The equation of state of the mass-imbalanced Hubbard model on the ladder with unequal legs

Spin-½ electrons move on an infinite one-dimensional lattice with sites A and B in each cell. Each cell's bonds, with the far end's cell offset in brackets, are of three types:
  α (one leg): A–A(1), with t↑ = 1, t↓ = 0.8
  β (the other leg): B–B(1), with t↑ = 0.3, t↓ = 0.24
  γ (rungs): A–B, with t↑ = 1, t↓ = 0.8
Each site has three bonds.

  H = Σ_bonds [−t↑ T↑_ij − t↓ T↓_ij] + Σ_sites U d_i,

with T↑_ij = c†_i↑ c_j↑ + h.c., T↓_ij = c†_i↓ c_j↓ + h.c., n_i = n_i↑ + n_i↓ and d_i = n_i↑ n_i↓. Here U = 1. Let e(n) be the ground-state energy per site at n electrons per site. What do bounds on it prove about the chemical potential, the charge gap at n = 1 and phase separation?

Bounds are rounded outwards (lower ones down, upper ones up), and the lines' intercepts down. Percentages come from the printed numbers.

Lower bounds come from Anderson's argument. In a symmetry-averaged state equivalent terms have equal means, so one cell of H − μ Σ n_i has the same mean as any cluster operator h with the same total coefficient for each type of term. That mean is at least the lowest level of h over all particle numbers. The coefficients are optimized on the sites A0 B0 A1 B1, and then on A0 B0 A1 B1 A2 B2 A3, there with T_ij and S_i·S_j allowed on further pairs (T_ij = Σ_σ (c†_iσ c_jσ + h.c.) and S_i the spin at i), in 7 s a point. Sites are named by position, so B1 is site B of cell 1. Upper bounds are from matrix-product states of bond dimension up to 56. The gap between the two is given relative to the energy that the upper bound gains over uncorrelated sites, filled at random so as to minimize just the on-site terms.

At n = 1, with sites numbered from 1 as listed, the coefficients on four sites, at μ = 0.5, round to
  h = −0.8 T↓_13 − 0.24 T↓_24 − 0.8(T↓_12 + T↓_34)/2 − T↑_13 − 0.3 T↑_24 − (T↑_12 + T↑_34)/2 + (d_1 + d_3)/2 + (d_2 + d_4)/2 − 0.5(n_1 + n_3)/2 − 0.5(n_2 + n_4)/2.
With 0, 1, 2, … electrons the lowest levels are about 0.00, −1.51, −2.62, −2.83, −2.982, −2.83, −2.62, −1.51, 0.00. The proved minimum gives e ≥ [−2.9818 + 0.5 × 2]/2 ≥ −0.991.

The table's other lower bounds, including all those on 7 sites, come from separate certificates that are not shown. Unless stated otherwise, what follows uses the better lower bound in each row. Each certificate holds at every density, as a line of slope μ below e(n).
n | lower bound, 4 sites | lower bound, 7 sites | upper bound | uncorrelated sites | gap | the better bound's line
1/6 | −0.421 | −0.398 | −0.372 | 0 | 7.0% | −0.086 − 1.873n
1/4 | −0.631 | −0.554 | −0.512 | 0 | 8.2% | −0.088 − 1.866n
1/2 | −1.062 | −0.855 | −0.810 | 0 | 5.6% | −0.536 − 0.638n
3/4 | −1.040 | −0.906 | −0.872 | 0 | 3.9% | −1.055 + 0.198n
1 | −0.991 | −0.829 | −0.800 | 0 | 3.6% | −1.329 + 0.5n
7/6 | −0.857 | −0.721 | −0.689 | 0.167 | 3.7% | −1.589 + 0.744n
5/4 | −0.790 | −0.656 | −0.622 | 0.250 | 3.9% | −1.659 + 0.802n
Exactly, e(0) = 0 and e(2) = 1.

Since e is convex, its slopes on either side of n lie between those of any chords to a lower and a higher density. The best chords give:
  n = 1/6: μ ≥ (−0.398 − 0)/(1/6) ≥ −2.39 and μ ≤ (−0.512 + 0.398)/(1/12) ≤ −1.36
  n = 1/4: μ ≥ (−0.554 + 0.372)/(1/12) ≥ −2.19 and μ ≤ (−0.810 + 0.554)/0.25 ≤ −1.02
  n = 1/2: μ ≥ (−0.855 + 0.512)/0.25 ≥ −1.38 and μ ≤ (−0.872 + 0.855)/0.25 ≤ −0.06
  n = 3/4: μ ≥ (−0.906 + 0.810)/0.25 ≥ −0.39 and μ ≤ (−0.800 + 0.906)/0.25 ≤ 0.43
  n = 1: μ ≥ (−0.829 + 0.872)/0.25 ≥ 0.17 and μ ≤ (−0.622 + 0.829)/0.25 ≤ 0.83
  n = 7/6: μ ≥ (−0.721 + 0.800)/(1/6) ≥ 0.47 and μ ≤ (−0.622 + 0.721)/(1/12) ≤ 1.19
  n = 5/4: μ ≥ (−0.656 + 0.800)/0.25 ≥ 0.57 and μ ≤ (1 + 0.656)/0.75 ≤ 2.21
The charge gap at n = 1, the jump of the slope, is at most 0.83 − 0.17 = 0.66. Chords cannot show that it is positive.

If two densities coexist, e is linear between them. That rules out these pairs, and any that enclose them:
  0 and 1/4: mixed with weights 1/3 and 2/3, they have energy at least −0.370, but e(1/6) ≤ −0.372;
  1/4 and 3/4: mixed with weights 1/2 and 1/2, they have energy at least −0.730, but e(1/2) ≤ −0.810;
  1/2 and 1: mixed with weights 1/2 and 1/2, they have energy at least −0.842, but e(3/4) ≤ −0.872;
  3/4 and 7/6: mixed with weights 2/5 and 3/5, they have energy at least −0.795, but e(1) ≤ −0.800;
  7/6 and 2: mixed with weights 9/10 and 1/10, they have energy at least −0.549, but e(5/4) ≤ −0.622.

At a given μ the density minimizes e − μn. A line a + sn and a trial value Φ of e − μn then require a + (s − μ)n ≤ Φ.
  At μ = −1.3 the state with n = 1/4 reaches −0.187, so n ≥ (−0.187 + 0.086)/(−1.873 + 1.3) ≥ 0.17 and n ≤ (−0.187 + 0.536)/(−0.638 + 1.3) ≤ 0.53.
  At μ = −0.8 the state with n = 1/2 reaches −0.410, so n ≥ (−0.410 + 0.088)/(−1.866 + 0.8) ≥ 0.30 and n ≤ (−0.410 + 1.055)/(0.198 + 0.8) ≤ 0.65.
  At μ = −0.3 the state with n = 1/2 reaches −0.660, so n ≥ (−0.660 + 0.536)/(−0.638 + 0.3) ≥ 0.36 and n ≤ (−0.660 + 1.055)/(0.198 + 0.3) ≤ 0.80.
  At μ = 0.3 the state with n = 1 reaches −1.100, so n ≥ (−1.100 + 0.536)/(−0.638 − 0.3) ≥ 0.60 and n ≤ (−1.100 + 1.589)/(0.744 − 0.3) ≤ 1.11.